A wire network of seven cells at flux 2/5 per square

1 1 2 3 4
2 2 2 5 6
2 2 7 5 6

Equal digits mark the unit squares of one cell, and thin wires follow the cells' outlines. With f = 2/5 flux quanta per square, bound the lowest eigenvalue λ of (−i d/ds − a)², where a is the vector potential along a wire and junctions are Kirchhoff. In a superconductor, λ sets the Little–Parks shift of Tc.

Bounds are rounded outwards (lower ones down, upper ones up). Percentages come from the printed bounds.

From the picture's lower left corner, the junctions are at A(2, 3), B(3, 3), C(4, 3), D(0, 2), E(3, 2), F(4, 2), G(5, 2), H(3, 1), I(2, 0), J(3, 0), K(4, 0). A ring of length P whose flux is δ from an integer costs at least (2πδ/P)². Share out each wire's kinetic energy among rings:

cells enclosed | wires | P | flux | level | share | share×level ≥
1 | AD AD′ | 6 | 4/5 | π²/225 | 1/2 | 0.0219
2 | AB AD BE DI EH HI | 12 | 12/5 | π²/225 | 1/2 | 0.0219
3 | BC BE CF EF | 4 | 2/5 | π²/25 | 1/6 | 0.0657
4 | CF CG FG | 4 | 2/5 | π²/25 | 1/6 | 0.0657
6 | FG FK GK | 6 | 4/5 | π²/225 | 1/3 | 0.0146
7 | HI HJ IJ | 4 | 2/5 | π²/25 | 1/6 | 0.0657
4, 6 | CF CG FK GK | 8 | 6/5 | π²/400 | 1/6 | 0.0041
5, 6 | EF EH FG GK HJ JK | 8 | 8/5 | π²/100 | 1/3 | 0.0328
1, 2, 7 | AB AD′ BE DI EH HJ IJ | 12 | 18/5 | π²/225 | 1/6 | 0.0073
3, 4, 6 | BC BE CG EF FK GK | 10 | 8/5 | 4π²/625 | 1/6 | 0.0105
1, 2, 3, 5 | AB AD′ BC CF DI FK HI HJ JK | 16 | 22/5 | π²/400 | 1/3 | 0.0082

No wire's shares may exceed 1 in all, and each wire collects share×level from every ring through it. The phase θ is for later.

wire | cells beside it | ℓ | θ = 2πf∫x dy | share used | cost per probability
AB | 2 | 1 | 0 | 1 | 0.0219 + 0.0073 + 0.0082 = 0.0374
AD | 1, 2 | 3 | −8π/5 | 1 | 0.0219 + 0.0219 = 0.0438
AD′ | 1 | 3 | 0 | 1 | 0.0219 + 0.0073 + 0.0082 = 0.0374
BC | 3 | 1 | 0 | 2/3 | 0.0657 + 0.0105 + 0.0082 = 0.0844
BE | 2, 3 | 1 | −12π/5 | 1 | 0.0219 + 0.0657 + 0.0073 + 0.0105 = 0.1054
CF | 3, 4 | 1 | −16π/5 | 5/6 | 0.0657 + 0.0657 + 0.0041 + 0.0082 = 0.1437
CG | 4 | 2 | −4π | 1/2 | 0.0657 + 0.0041 + 0.0105 = 0.0803
DI | 2 | 4 | 0 | 1 | 0.0219 + 0.0073 + 0.0082 = 0.0374
EF | 3, 5 | 1 | 0 | 2/3 | 0.0657 + 0.0328 + 0.0105 = 0.1090
EH | 2, 5 | 1 | −12π/5 | 1 | 0.0219 + 0.0328 + 0.0073 = 0.0620
FG | 4, 6 | 1 | 0 | 5/6 | 0.0657 + 0.0146 + 0.0328 = 0.1131
FK | 5, 6 | 2 | −32π/5 | 1 | 0.0146 + 0.0041 + 0.0105 + 0.0082 = 0.0374
GK | 6 | 3 | −8π | 1 | 0.0146 + 0.0041 + 0.0328 + 0.0105 = 0.0620
HI | 2, 7 | 2 | −8π/5 | 1 | 0.0219 + 0.0657 + 0.0082 = 0.0958
HJ | 5, 7 | 1 | −12π/5 | 1 | 0.0657 + 0.0328 + 0.0073 + 0.0082 = 0.1140
IJ | 7 | 1 | 0 | 1/3 | 0.0657 + 0.0073 = 0.0730
JK | 5 | 1 | 0 | 2/3 | 0.0328 + 0.0082 = 0.0410

The cheapest wire bounds the whole, so λ ≥ 0.0374, set by AB, AD′, DI and FK. From above, London's trial state has constant modulus. If its phase winds (1, 3, 0, 0, 1, 1, 0) times around the cells, its loop currents 2πj obey Kirchhoff's equations, with lengths as resistances and winding − flux as the source:

6j₁ − 3j₂ = 1 − 4/5
−3j₁ + 12j₂ − j₃ − j₅ − 2j₇ = 3 − 12/5
−j₂ + 4j₃ − j₄ − j₅ = −2/5
−j₃ + 4j₄ − j₆ = −2/5
−j₂ − j₃ + 6j₅ − 2j₆ − j₇ = 1 − 4/5
−j₄ − 2j₅ + 6j₆ = 1 − 4/5
−2j₂ − j₅ + 4j₇ = −2/5

Thus j ≈ (0.0546, 0.0425, −0.1171, −0.1250, 0.0141, 0.0172, −0.0752), and Σj×(right side) ≈ 0.1696. Times 4π², over the total length 29, this gives λ ≤ 0.2309. The windings (1, 2, 1, 0, 1, 1, 0) give the next-lowest value, 0.2464.

Solving on each wire gives an exact count. The levels below k² number Σ⌊kℓ/π⌋ plus the negative pivots of the Hermitian matrix with diagonal Σ cot kℓ and off-diagonals −Σexp(iθ)/sin kℓ.

Here every kℓ is below π, so only the pivots count.

k | pivots, A to K | count
0.3182 | 4.45, 6.81, 5.93, 0.468, 5.73, 7.62, 3.72, 5.38, 1.11, 2.78, 0.0057 | 0
0.3183 | 4.45, 6.81, 5.92, 0.466, 5.72, 7.62, 3.72, 5.37, 1.10, 2.72, −0.086 | 1

The count gives 0.101251 ≤ λ ≤ 0.101315. The rings reach 37% of that upper bound, and London's exceeds it by 128%.

The three methods at this and other fields:

flux f | rings' bound, best shares | λ | London's bound | windings
1/12 | 0.0275 | 0.0529 to 0.0530 | 0.0563 | (0, 1, 0, 0, 0, 0, 0)
1/6 | 0.0577 | 0.110 to 0.111 | 0.153 | (0, 1, 0, 0, 1, 0, 0)
1/4 | 0.0619 | 0.148 to 0.149 | 0.223 | (0, 2, 0, 0, 1, 0, 0)
1/3 | 0.0288 | 0.125 to 0.126 | 0.190 | (1, 2, 0, 0, 1, 1, 0)
2/5 | 0.0393 | 0.101251 to 0.101315 | 0.231 | (1, 3, 0, 0, 1, 1, 0)
5/12 | 0.0333 | 0.0934 to 0.0935 | 0.232 | (1, 3, 0, 0, 1, 1, 0)
1/2 | 0.0320 | 0.0740 to 0.0741 | 0.230 | (1, 3, 0, 1, 1, 1, 1)